The ground-state spin of Fe₇ as a sulfide-bridged vertex-sharing double cubane

All 7 sites are Fe²⁺ (s = 2). H = Σ J Sᵢ·Sⱼ over 12 bonds (model values, cm⁻¹):
J = 150 on 1–2, 1–3, 2–4, 3–4, 4–5, 4–7
J = 50 on 1–4, 2–3, 4–6, 5–6, 5–7, 6–7
Without diagonalizing, which total spin from 0 to 14 has the least energy E(S)? M is the total Sᶻ.

Bounds are rounded outwards (lower ones down, upper ones up). Differences and the percentage come from the printed bounds.

Lieb–Mattis fails on the loop 1–2–3–1, with its 3 antiferromagnetic bonds. A best collinear state turns 2, 3, 5, 7 down and frustrates 1–4, 2–3, 4–6, 5–7, for an energy −4800 + 2×800 = −3200 and |M| = 2.

S(A) sums the spins on the sites A, and a ⊗ b → c gives the sizes of two spins and of their sum. In a coupled state Sᵢ acts as gᵢS(A) (projection theorem), with g = 1 at first. Joining A to B adds the energy K times the product S(A)·S(B), where K = Σ J gᵢgⱼ over the bonds between them:
  Align S(2,3) to 4: g = 1/2, inner bonds 50×4 = 200.
  Align S(4,6) to 4: g = 1/2, inner bonds 50×4 = 200.
  Align S(5,7) to 4: g = 1/2, inner bonds 50×4 = 200.
  S₁ with S(2,3), 2 ⊗ 4 → 2: product (6 − 6 − 20)/2 = −10, K = 2×150×(1/2) = 150, energy −1500; g scales by (6 − 10)/6 = −2/3 and 5/3.
  S(1,2,3) with S(5,7), 2 ⊗ 4 → 6: product (42 − 6 − 20)/2 = 8, K = 0, energy 0; g scales by (6 + 8)/42 = 1/3 and 2/3.
  S(1,2,3,5,7) with S(4,6), 6 ⊗ 4 → 2: product (6 − 42 − 20)/2 = −28, K = 50×(−2/9)×(1/2) + 2×150×(5/18)×(1/2) + 2×150×(1/3)×(1/2) + 2×50×(1/3)×(1/2) = 925/9, energy −25900/9.
So min E ≤ 3×200 − 1500 − 25900/9 = −34000/9, with S = 2. A matrix-product state certifies E(2) ≤ −3831.4. Any sector with a lower bound above that is out.

Split H − 150M into solvable pieces, whose minima add up to a lower bound. M′ is a piece's own M:
  100 S₁·S(2,3) − 150M′ is least at 2 ⊗ 4 → 2: 100×(−10) − 150×2 = −1300
  100 S₄·S(2,3,5,7) is least at 2 ⊗ 8 → 6: 100×(−18) = −1800
  25 S(1,2,3,4)² is least at spin 0: 25×0 = 0
  25 S(4,5,6,7)² − 150M′ is least at spin 2: 25×6 − 150×2 = −150
Bonds in several pieces get their full J: 100 + 50 = 150 on 1–2, 2–4, 4–5. The pieces' fields total 150 on every site. Subtract the squares' s(s+1) terms, 1200. The sum is −1300 − 1800 − 150 − 1200 = −4450, so at M = S, E(S) ≥ −4450 + 150S. That reaches −3831.4 at S ≈ 4.12, and excludes S ≥ 5.

A moment bound minimizes ⟨H⟩ requiring only ⟨O†O⟩ ≥ 0 for spin polynomials O of a given degree (at degree 3, scalars and vectors on connected sites), and that S² acts as S(S+1) in the moments used. Optimality adds two facts about a sector's lowest state: ⟨[H, Sᵢ·Sⱼ×Sₖ]⟩ = 0, and ⟨[O, [H, O]]⟩ ≥ 0 for O = Σ c Sᵢ·Sⱼ. Certified bounds on E(S) (costs are for S = 2), with a dash where one wasn't run:
S | multiplets | degree 1 (12 moments, <0.1 s) ≥ | degree 2 (111, <0.1 s) ≥ | + optimality (111, <0.1 s) ≥ | + degree 3 (459, 0.7 s) ≥ | trial ≤
0 | 260 | −4050.1 | −3380.3 | – | – | –
1 | 735 | −4519.7 | −3633.3 | −3632.8 | −3630.8 | −3630.7
2 | 1085 | −4800.1 | −3833.5 | −3833.0 | −3831.5 | −3831.4
3 | 1260 | −4739.9 | −3766.6 | −3765.6 | −3761.7 | −3761.6
4 | 1260 | −4652.0 | −3665.1 | – | – | –
The spins not listed are already excluded.

Degree 1 removes none; degree 2 removes S = 0, 1, 3 and 4. E(2) is enclosed to 0.1 cm⁻¹ (0.0026% of 3831.4). So the ground state has S = 2, as the collinear state suggests. The lowest level of another spin lies between −3761.7 + 3831.4 = 69.7 and −3761.6 + 3831.5 = 69.9 cm⁻¹ higher.

Uncertified mean ⟨Sᶻᵢ⟩ at M = S = 2 in the last relaxation (trial state in brackets): −1.23 (−1.23) on {1}, 1.42 (1.42) on {2,3}, −1.33 (−1.33) on {4}, 1.51 (1.51) on {5,7}, −1.30 (−1.30) on {6}.